A renormalized lower bound for the spin-1 Heisenberg chain with off-diagonal exchange

Each site n ∈ ℤ has a spin Sₙ of length 1 (ħ = 1), and

H = Σₙ [Sₙ·Sₙ₊₁ + 0.5 (SᶻₙSˣₙ₊₁ + SˣₙSᶻₙ₊₁)].

Bound the ground-state energy per site, e, by consistent marginals that a matrix-product tensor compresses.

Bounds are rounded outwards (lower ones down, upper ones up). Gaps come from the printed numbers.

Turning every second spin by π about y makes the summand −SˣₙSˣₙ₊₁ + SʸₙSʸₙ₊₁ − SᶻₙSᶻₙ₊₁ − 0.5 (SᶻₙSˣₙ₊₁ + SˣₙSᶻₙ₊₁), and all below is in that frame. Take the matrix-product state with A(+) = [[2, −3], [−3, 3]], A(0) = [[−7, 4], [4, 2]] and A(−) = [[12, 3], [3, −1]]. On the entries 11, 12, 22 of a symmetric M, its transfer map M → ΣAMAᵀ is [[197, 4, 34], [2, 14, −4], [34, −8, 14]], with leading eigenvalue 203.13. Contracting with the fixed point [[0.848, 0.006], [0.006, 0.152]] (shown rounded) on both sides gives ⟨SˣₙSˣₙ₊₁⟩ = 0.52519, ⟨SʸₙSʸₙ₊₁⟩ = −0.17758, ⟨SᶻₙSᶻₙ₊₁⟩ = 0.55058, ⟨SᶻₙSˣₙ₊₁⟩ = 0.37359 and ⟨SˣₙSᶻₙ₊₁⟩ = 0.37359, so e ≤ −1.6269. Bond dimension χ = 32 gives e ≤ −1.6323. The best product state found has −1.5000, which puts the correlation energy at about 0.1323. Gaps to −1.6323, in brackets below, are fractions of that.

Minimizing the energy over density matrices of a window whose left and right marginals agree gives e ≥ −2.057 on 2 sites (321%), −1.698 on 3 (50%), −1.665 on 4 (25%) and −1.643 on 5 (8.1%), the last in 7 s.

Beyond four sites, keep only ω = (1⊗W⊗1)ρ(1⊗W⊗1)ᵀ, of side 9χ², where W sends the inner spins to the product of their matrices: ++ → [[13, −15], [−15, 18]], +0 → [[−26, 2], [33, −6]], +− → [[15, 9], [−27, −12]], 0+ → [[−26, 33], [2, −6]], 00 → [[65, −20], [−20, 20]], 0− → [[−72, −25], [54, 10]], −+ → [[15, −27], [9, −12]], −0 → [[−72, 54], [−25, 10]], −− → [[153, 33], [33, 10]], and so on. If R and L multiply in one more spin's matrix on the right and on the left, the next length's ω′ ⪰ 0 has tr_right ω′ = (1⊗R)ω(1⊗R)ᵀ and tr_left ω′ = (L⊗1)ω(L⊗1)ᵀ. The true state meets all these conditions whatever the tensor, so each entry below is a lower bound on e. A column ends when it stalls, closes the gap or grows costly.

sites | side of ρ | the tensor above | a χ = 3 tensor with energy −1.6316
6 | 729 | −1.6391 (5.1%), 0.3 s | −1.6374 (3.9%), 2 s
8 | 6561 | −1.6370 (3.6%), 0.5 s | −1.6343 (1.5%), 4 s
12 | 3¹² | −1.6368 (3.4%), 0.8 s | −1.6338 (1.1%), 9 s
16 | 3¹⁶ | −1.6368 (3.4%), 1 s | −1.6338 (1.1%), 16 s

Compression leaves a gap of 0.0015 at best in this table, 7.1 times smaller than the 0.0107 of five full sites. A random χ = 2 tensor gives −1.649 (13%) on 12 sites. Altogether −1.6338 ≤ e ≤ −1.6323. The lower bound comes from the table's entry for 16 sites and χ = 3, and the upper from the state with χ = 32, by separate certificates that are not printed.

uncertified mean, in the turned frame | optimum on 16 sites, χ = 3 | a trial state of large χ
SˣₙSˣₙ₊₁ | 0.5355 | 0.5356
SʸₙSʸₙ₊₁ | −0.2041 | −0.1965
SᶻₙSᶻₙ₊₁ | 0.5355 | 0.5356
SᶻₙSˣₙ₊₁ | 0.3588 | 0.3647
SˣₙSᶻₙ₊₁ | 0.3588 | 0.3647